Adding strictly correlated electrons to 6 sites of a simple cubic lattice

A finite lattice model has any number of electrons, at most two per site. The sites are A (0,0,0), B (0,1,0), C (1,1,0), D (3,1,0), E (3,0,1), F (3,1,2). The screened pair energy 200 exp(−r/5)/r is rounded to w = 164, 107, 67, 50, 40, 37, 34, 31, 27, 25 at squared distances r² = 1, 2, 4, 6, 8, 9, 10, 11, 13, 14. A pair on one site has w = 330. For 0 ≤ x ≤ 1 the mean occupations are ρ = A 0.5, B 0.6, C 1, D 0.4, E 0.1 + x, F x. A plan is a mixture of configurations (lists of occupied sites) with these means, and V(x) is the least mean repulsion of any plan.

The pair energies are
    A   B   C   D   E   F
A 330 164 107  34  34  25
B     330 164  37  31  27
C         330  67  50  40
D             330 107  67
E                 330 107
F                     330

Lower bounds. For a potential u on the sites, let c be the least of repulsion minus summed u over the 729 configurations. Averaging over a plan gives V(x) ≥ c + Σ u_i ρ_i(x), a line of slope u_E + u_F. Each u below is optimal at the stated x, and a configuration that attains c is in brackets.
1. At x = 0, u = (271, 330, 303, 103, 81, 67) has c = 435 − 904 = −469 (ABC) and Σuρ = 685.8 + 148x, so V ≥ 216.8 + 148x.
2. At x = 1, u = (330, 386, 391, 275, 518, 281) has c = 749 − 1906 = −1157 (ABCEF) and Σuρ = 949.4 + 799x, so V ≥ −207.6 + 799x.
3. Lines 1 and 2 cross at x ≈ 0.65, where u = (305, 361, 353, 210, 233, 174) has c = 550 − 1252 = −702 (ABCE) and Σuρ = 829.4 + 407x, so V ≥ 127.4 + 407x.
4. Lines 1 and 3 cross at x ≈ 0.35, where u = (296, 355, 341, 168, 146, 132) has c = 527 − 1124 = −597 (ABCF) and Σuρ = 783.8 + 278x, so V ≥ 186.8 + 278x.
5. Lines 2 and 3 cross at x ≈ 0.85, where u = (330, 386, 391, 275, 298, 239) has c = 749 − 1644 = −895 (ABCEF) and Σuρ = 927.4 + 537x, so V ≥ 32.4 + 537x.
6. Lines 1 and 4 cross at x ≈ 0.23, where u = (296, 355, 328, 128, 106, 92) has c = 527 − 1071 = −544 (ABCF) and Σuρ = 750.8 + 198x, so V ≥ 206.8 + 198x.
7. Lines 3 and 4 cross at x ≈ 0.46, where u = (305, 361, 347, 174, 197, 174) has c = 550 − 1210 = −660 (ABCE) and Σuρ = 805.4 + 371x, so V ≥ 145.4 + 371x.
8. Lines 3 and 5 cross at x ≈ 0.73, where u = (330, 386, 378, 235, 258, 199) has c = 749 − 1551 = −802 (ABCEF) and Σuρ = 894.4 + 457x, so V ≥ 92.4 + 457x.
9. Lines 2 and 5 cross at x ≈ 0.92, where u = (330, 386, 391, 275, 476, 239) has c = 749 − 1822 = −1073 (ABCEF) and Σuρ = 945.2 + 715x, so V ≥ −127.8 + 715x.
10. Lines 4 and 7 cross at x ≈ 0.45, where u = (305, 359, 345, 172, 155, 132) has c = 550 − 1164 = −614 (ABCE) and Σuρ = 797.2 + 287x, so V ≥ 183.2 + 287x.

Upper bounds. At both ends, and wherever the highest line changes, a plan attains it:
x = 0: 0.4 ACD + 0.4 BC + 0.1 ABC + 0.1 BCE costs 0.4·208 + 0.4·164 + 0.1·435 + 0.1·245 = 216.8.
Lines 1 and 6, x = 10/50 = 0.2: 0.4 ACD + 0.3 BCE + 0.2 BCF + 0.1 ABC costs 0.4·208 + 0.3·245 + 0.2·231 + 0.1·435 = 246.4.
Lines 6 and 4, x = 20/80 = 0.25: 0.4 ACD + 0.35 BCE + 0.15 BCF + 0.1 ABCF costs 0.4·208 + 0.35·245 + 0.15·231 + 0.1·527 = 256.3.
Lines 4 and 10, x = 3.6/9 = 0.4: 0.5 BCE + 0.3 ACDF + 0.1 ABCF + 0.1 ACD costs 0.5·245 + 0.3·340 + 0.1·527 + 0.1·208 = 298.
Lines 10 and 7, x = 37.8/84 = 0.45: 0.5 BCE + 0.4 ACDF + 0.05 ABCE + 0.05 ABCF costs 0.5·245 + 0.4·340 + 0.05·550 + 0.05·527 = 312.35.
Lines 7 and 3, x = 18/36 = 0.5: 0.4 ACDF + 0.4 BCE + 0.1 ABCE + 0.1 BCEF costs 0.4·340 + 0.4·245 + 0.1·550 + 0.1·419 = 330.9.
Lines 3 and 8, x = 35/50 = 0.7: 0.5 BCEF + 0.2 ACDE + 0.2 ACDF + 0.1 ABCE costs 0.5·419 + 0.2·399 + 0.2·340 + 0.1·550 = 412.3.
Lines 8 and 5, x = 60/80 = 0.75: 0.5 BCEF + 0.25 ACDE + 0.15 ACDF + 0.1 ABCEF costs 0.5·419 + 0.25·399 + 0.15·340 + 0.1·749 = 435.15.
Lines 5 and 9, x = 160.2/178 = 0.9: 0.5 BCEF + 0.3 ACDEF + 0.1 ABCEF + 0.1 ACDE costs 0.5·419 + 0.3·638 + 0.1·749 + 0.1·399 = 515.7.
Lines 9 and 2, x = 79.8/84 = 0.95: 0.45 BCEF + 0.4 ACDEF + 0.1 ABCEF + 0.05 BCEE costs 0.45·419 + 0.4·638 + 0.1·749 + 0.05·656 = 551.45.
x = 1: 0.4 ACDEF + 0.4 BCEF + 0.1 ABCEF + 0.1 BCEEF costs 0.4·638 + 0.4·419 + 0.1·749 + 0.1·937 = 591.4.
Mixing neighbouring plans attains it in between, so V is exact throughout. Its greatest sag below its end-to-end chord is 73.2, and relative to that the largest gap was 109% with 2 lines, 22% with 3 or 4, 3.9% with 5 to 8 and 0.56% with 9.

At a kink two potentials are optimal, so their difference stops a combination of counts n from fluctuating:
x | slope | in every optimal plan
0.2 | 148 → 198 | n(ABCDEF) = 3
0.25 | 198 → 278 | 40n(DEF) + 13n(C) = 53
0.4 | 278 → 287 | 9n(AE) + 4n(BCD) = 17
0.45 | 287 → 371 | 21n(EF) + n(BCD) = 23
0.5 | 371 → 407 | 6n(DE) + n(C) = 7
0.7 | 407 → 457 | n(ABCDEF) = 4
0.75 | 457 → 537 | 40n(DEF) + 13n(C) = 93
0.9 | 537 → 715 | n(E) = 1
0.95 | 715 → 799 | n(EF) = 2
For any bias b between 537 and 715, V(x) − bx is least at x = 0.9. Of the slope's overall rise of 651, the kinks where the total number is sharp carry 50 at x = 0.2 (three electrons) and 50 at x = 0.7 (four electrons).